The two lowest ⁴D levels of Si¹¹⁺, by Lehmann's method

Si¹¹⁺ has three electrons around a clamped point nucleus of charge Z = 14. In the continuum, H = Σᵢ(pᵢ²/2 − 14/rᵢ) + Σᵢ<ⱼ 1/rᵢⱼ hartree. The sector ⁴D has spin 3/2, L = 2 and even parity, with multiplets at E₁ ≤ E₂ ≤ …. Enclose E₁ and E₂.

Bounds and ranges are rounded outwards (lower ends down, upper ends up), with c and η rounded up. Gaps and the last table's ranges come from the printed numbers.

For a large nuclear charge Z, first-order perturbation theory gives:
order as Z → ∞ | configuration | energy | at Z = 14
1 | 90.8% 1s2s3d and 9.2% 1s2p3p | −(49/72)Z² + 0.3928Z | −127.89
2 | 90.8% 1s2p3p and 9.2% 1s2s3d | −(49/72)Z² + 0.4169Z | −127.55
3 | 98.7% 1s2s4d, 1.1% 1s2p4p and 0.2% 1s2p4f | −(21/32)Z² + 0.3068Z | −124.33

Lehmann's method needs a proved count of the ⁴D levels below some ρ. Bazley's inequality 1/r₁₂ ≥ P(P r₁₂ P)⁻¹P gives solvable Hamiltonians below H, where P projects on pairs from a set of hydrogenic and compact Slater-type orbitals. All omitted orbitals of each l are lowered to the first of them (marked ≥) and feel no repulsion, so the lowest state that uses one is infinitely degenerate, and caps every bound.
orbitals | states | cap (core + omitted orbitals) | E₁ ≥ | E₂ ≥ | E₃ ≥
no repulsion | – | – | −133.389 | −133.389 | −128.625
1s–2s, 2p–4p, 3d–4d, 4f | 66 | ³S + ≥5d at −124.178 | −128.610 | −128.331 | −124.979
1s–3s, 2p–4p, 3d–5d, 4f + 5 compact | 397 | ³P° + ≥5p at −123.367 | −128.201 | −127.846 | −124.575
1s–4s, 2p–4p, 3d–6d, 4f + 25 compact | 6844 | ³P° + ≥5p at −123.340 | −128.116 | −127.779 | −124.491
1s–7s, 2p–4p, 3d–9d, 4f–5f + 25 compact | 11542 | ³P° + ≥5p at −123.340 | −128.116 | −127.779 | −124.490

From above, 450 Gaussians exp(−Σ aᵢⱼ rᵢ·rⱼ) times (uₓ + iu_y)(vₓ + iv_y), with u and v linear in the rᵢ, projected on ⁴D, give E₁ ≤ −128.109240 and E₂ ≤ −127.77081. E₁ and E₂ are at least 0.33 apart; E₂ and E₃ are at least 3.2 apart. So exactly two levels lie below ρ = −124.490.

If (H − x)(H − ρ)/(H + c) is negative on a j-dimensional trial space, with H + c > 0, at least j levels lie between x and ρ. For normalized Ritz vectors ψᵢ with values Uᵢ, the inverse is needed only on Rᵢ = (H − Uᵢ)ψᵢ, and only from above (Goerisch). Split H into kinetic and potential energy, T + V. In this sector H ≥ −128.116, so a dilation gives 0.86T + V ≥ −128.116/0.86. Hence H + c ≥ 0.14(T + 40) for c = 154.6 ≥ 0.14 × 40 + 128.116/0.86. Heat kernels then give a matrix η ≥ ⟨Rᵢ,(T + 40)⁻¹Rⱼ⟩. As (ρ + c)/0.14 ≤ 216, level i loses about 216ηᵢᵢ/(ρ − Uᵢ) while that is well below the spacings. Otherwise a higher vector's loss can drag down the levels beneath it. The proved bounds solve the whole 2×2 problem, in ball arithmetic.
10 Gaussians (0.4 s):
  U₁ = −127.611, ‖R₁‖² = 5560, η₁₁ = 0.325, proved E₁ ≥ −142.5
  U₂ = −127.221, ‖R₂‖² = 5190, η₂₂ = 0.428, proved E₂ ≥ −139.8
30 Gaussians (1.3 s):
  U₁ = −128.076, ‖R₁‖² = 2160, loss ≈ 216 × 0.0251/3.59 = 1.5, proved E₁ ≥ −129.50
  U₂ = −127.724, ‖R₂‖² = 1980, loss ≈ 216 × 0.0275/3.23 = 1.8, proved E₂ ≥ −129.44
80 Gaussians (4.0 s):
  U₁ = −128.107, ‖R₁‖² = 739, loss ≈ 216 × 0.00217/3.62 = 0.13, proved E₁ ≥ −128.236
  U₂ = −127.768, ‖R₂‖² = 794, loss ≈ 216 × 0.00252/3.28 = 0.17, proved E₂ ≥ −127.933
200 Gaussians (21 s):
  U₁ = −128.10915, ‖R₁‖² = 239, loss ≈ 216 × 1.12×10⁻⁴/3.62 = 0.0067, proved E₁ ≥ −128.11578
  U₂ = −127.77071, ‖R₂‖² = 220, loss ≈ 216 × 1.16×10⁻⁴/3.28 = 0.0076, proved E₂ ≥ −127.77827
450 Gaussians (95 s):
  U₁ = −128.109240, ‖R₁‖² = 52.5, loss ≈ 216 × 1.65×10⁻⁵/3.62 = 9.8×10⁻⁴, proved E₁ ≥ −128.110221
  U₂ = −127.77081, ‖R₂‖² = 74.3, loss ≈ 216 × 1.99×10⁻⁵/3.28 = 0.0013, proved E₂ ≥ −127.77212

Lower bounds with 450 Gaussians, and gaps relative to binding energies of about 8.19 and 7.85:
method | E₁ | E₂
comparison Hamiltonian | −128.116 (0.083%) | −127.779 (0.10%)
Lehmann without the weight 1/(H + c) | −150.6 (275%) | −142.5 (188%)
one vector, ρ = the next comparison level | −128.11830 (0.11%) | −127.77212 (0.017%)
one vector, ρ = the bound just proved for the level above | −128.11813 (0.11%) | −127.77212 (0.017%)
both vectors together | −128.110221 (0.012%) | −127.77212 (0.017%)
For E₁, moving ρ from −127.779 to −124.490 by including the higher vector narrows the gap by a factor of 9.2.

The ⁴D continuum starts at the lowest ³S level of Si¹²⁺, which a separate calculation puts in [−119.91680, −119.91677]. The best enclosures follow, with each binding energy also written as 72/ν². The last two columns are the trial states', and uncertified.
i | Eᵢ | Eᵢ − E₁ | binding | ν | ⟨Σrᵢ⟩ | repulsion
1 | [−128.110221, −128.109240] | 0 | [8.1924, 8.1935] | [2.96436, 2.96457] | 1.41 | 5.059
2 | [−127.77212, −127.77081] | [0.3371, 0.3395] | [7.8540, 7.8554] | [3.02748, 3.02776] | 1.48 | 5.397